Klein–Gordon levels of a spinless particle in the Yukawa potential, from both sides

In the continuum in three dimensions (ħ = c = 1, unit mass), (E − V)²ψ = (1 − ∇²)ψ with V = −0.45e^(−0.02r)/r. The less singular solution is taken at r = 0. Bound the lowest positive E for ℓ = 0, ℓ = 1 and ℓ = 2. Errors are relative to the binding energy 1 − E.

Bounds are rounded outwards (lower ones down, upper ones up). Errors come from the printed numbers.

In each sector, and for any φ(r), completing a square gives 1 − ∇² ≥ M = 1 + φ′ + (2ℓ + 2)φ/r − φ². A solution needs (E − V)² ≥ M somewhere, and V ≤ 0, so E ≥ inf L with L = V + √M. From above, a trial energy E < 1 is at or above the level once ⟨(E − V)²⟩ ≥ 1 + ⟨p²⟩ in some state, so any reduced radial function u gives E ≤ ⟨V⟩ + √(1 + ⟨p²⟩ − ⟨V²⟩ + ⟨V⟩²). From a simple start, and with coefficients from convex optimization, each step adds the term that does best and can be rounded and proved in interval arithmetic, with near ties going to the shorter formula. A few of the others, picked by rank, are compared with it, using unrounded and uncertified optima. The tables give L at a few radii, the lower bound's error, and the time to round and prove it. Errors are measured from the middle of a validated node count's interval.

Take ℓ = 0. As V ≥ −0.45/r, N = ½ + √(0.25 − 0.2025) ≈ 0.717945 gives E ≥ N/√(N² + 0.2025) ≥ 0.8473 (6.1%).
1. With φ = 0.29/r + 0.524, M = 0.2059/r² + 0.74408/r + 0.725424 and L ≥ 0.8516, tightest at r ≈ 0.48 and ∞.
2. Adding r/(5 + r) removes 82% of the error. That gain would be 95% as large with e^(−0.2r) and 38% with e^(−r). With φ = 0.2821/r + 0.534 − 0.016r/(5 + r), M = 0.20251959/r² + 0.7667172/r + 0.714844 − 0.0389728/(5 + r) + 0.017088r/(5 + r) + 0.016r/(5 + r)² − 0.000256r²/(5 + r)² and L ≥ 0.85533, tightest at r ≈ 1.2 and ∞.
3. Adding r/(25 + r²) removes 91% of the error. That gain would be 99.8% as large with r e^(−0.2r) and 40% with r/(0.5 + r). With φ = 0.28206/r + 0.5313 − 0.0145r/(5 + r) + 0.05r/(25 + r²), φ′ + 2φ/r = 0.28206/r² + 1.0626/r − 0.0145(15 + 2r)/(5 + r)² + 0.05(75 + r²)/(25 + r²)² and L ≥ 0.856067, tightest at r ≈ 0.64 and 3.0.
A node count gives 0.85613736 < E < 0.85613737.
step | L(0.1) | L(0.66) | L(1.7) | L(3.4) | L(7) | error | time
1 | 0.8715 | 0.8521 | 0.8552 | 0.8572 | 0.8584 | 3.2% | 40 ms
2 | 0.85939 | 0.85581 | 0.85547 | 0.85659 | 0.85840 | 0.56% | 0.2 s
3 | 0.856407 | 0.856071 | 0.856118 | 0.856077 | 0.856964 | 0.049% | 0.3 s
u = r e^(−0.65r) has ⟨p²⟩ = 0.4225, ⟨V⟩ = −2197/7744 ≈ −0.2837 and ⟨V²⟩ = 177957/1072000 ≈ 0.1660, so the root is about 1.1563 and E ≤ 0.873 (12%). u = r^0.72 e^(−0.532r) has ⟨p²⟩ ≈ 0.64323636, ⟨V⟩ ≈ −0.32370203 and ⟨V²⟩ ≈ 0.35599266, so the root is about 1.17984181 and E ≤ 0.8561398 (0.0017%). The Schrödinger level, near 0.9075 with its rest mass, is too high by about 36%.

Take ℓ = 1. As V ≥ −0.45/r, N = ½ + √(2.25 − 0.2025) ≈ 1.93091 gives E ≥ N/√(N² + 0.2025) ≥ 0.9739 (45%).
1. With φ = 0.3/r + 0.198, M = 0.81/r² + 0.6732/r + 0.960796 and L ≥ 0.9801, tightest at r ≈ 6.2 and ∞.
2. Adding 1/(50 + r) removes 93% of the error. That gain would be 97% as large with e^(−0.02r). With φ = 0.0691/r + 0.189 + 2.05/(50 + r), M = 0.20252519/r² + 0.7298802/r + 0.964279 + 7.91669/(r(50 + r)) − 0.7749/(50 + r) − 6.2525/(50 + r)² and L ≥ 0.98188, tightest at r ≈ 8.4.
3. Adding e^(−0.05r) removes 99.6% of the error. That gain would be 99% as large with r e^(−0.02r). With φ = 0.069092/r + 0.1877 + 2.641/(50 + r) − 0.0137236e^(−0.05r), φ′ + 4φ/r = 0.207276/r² + 0.7508/r + 2.641(200 + 3r)/(r(50 + r)²) + 0.00068618(r − 80)e^(−0.05r)/r and L ≥ 0.98201556, tightest at r ≈ 5.1 and 15.
A node count gives 0.982016098 < E < 0.982016099.
step | L(3) | L(5.9) | L(10) | L(16) | L(30) | error | time
1 | 0.9880 | 0.9802 | 0.9811 | 0.9826 | 0.9838 | 11% | 40 ms
2 | 0.98258 | 0.98195 | 0.98190 | 0.98208 | 0.98246 | 0.76% | 0.1 s
3 | 0.98201741 | 0.98201564 | 0.98201601 | 0.98201558 | 0.98202602 | 0.0030% | 0.3 s
u = r² e^(−0.23r) has ⟨p²⟩ = 0.0529, ⟨V⟩ ≈ −0.0436492 and ⟨V²⟩ = 0.002780500176, so the root is about 1.0256826 and E ≤ 0.982034 (0.10%). u = r^1.91 e^(−0.221r) has ⟨p²⟩ ≈ 0.053590715, ⟨V⟩ ≈ −0.043969562 and ⟨V²⟩ ≈ 0.002876440, so the root is about 1.025986158 and E ≤ 0.98201660 (0.0028%).

Take ℓ = 2. As V ≥ −0.45/r, N = ½ + √(6.25 − 0.2025) ≈ 2.95917 gives E ≥ N/√(N² + 0.2025) ≥ 0.98863 (172%).
1. With φ = 0.9/r + 0.1, M = 3.69/r² + 0.42/r + 0.99 and L ≥ 0.99479, tightest at r ≈ 16.
2. Adding 1/(100 + r) removes 97% of the error. That gain would be 99% as large with e^(−0.01r). With φ = 0.041/r + 0.084 + 6.81/(100 + r), M = 0.203319/r² + 0.497112/r + 0.992944 + 40.30158/(r(100 + r)) − 1.14408/(100 + r) − 53.1861/(100 + r)² and L ≥ 0.995794, tightest at r ≈ 19 and 170.
3. Adding r/(50 + r) removes 99% of the error. That gain would be 99% as large with r e^(−0.02r). With φ = 0.0434/r + 0.0527 + 9.6777/(100 + r) + 0.025429r/(50 + r), φ′ + 6φ/r = 0.217/r² + 0.3162/r + 48.3885(120 + r)/(r(100 + r)²) + 0.050858(175 + 3r)/(50 + r)² and L ≥ 0.9958216, tightest at r ≈ 11, 26 and 71.
A node count gives 0.995821924 < E < 0.995821925.
step | L(8) | L(15) | L(24) | L(35) | L(50) | error | time
1 | 1.00095 | 0.99483 | 0.99533 | 0.99612 | 0.99663 | 25% | 40 ms
2 | 0.995979 | 0.995804 | 0.995804 | 0.995838 | 0.995864 | 0.67% | 0.1 s
3 | 0.99582308 | 0.99582191 | 0.99582163 | 0.99582191 | 0.99582219 | 0.0078% | 0.3 s
u = r³ e^(−0.14r) has ⟨p²⟩ = 0.0196, ⟨V⟩ ≈ −0.01388161 and ⟨V²⟩ ≈ 0.00027143, so the root is about 1.00971346 and E ≤ 0.9958319 (0.24%). u = r^2.81 e^(−0.132r) has ⟨p²⟩ ≈ 0.01987717, ⟨V⟩ ≈ −0.01402314 and ⟨V²⟩ ≈ 0.00028326, so the root is about 1.00984680 and E ≤ 0.9958237 (0.042%).

Without the node counts, the best bounds above put the steps from one of these levels to the next between 0.125875 and 0.125950, and between 0.0138050 and 0.0138082.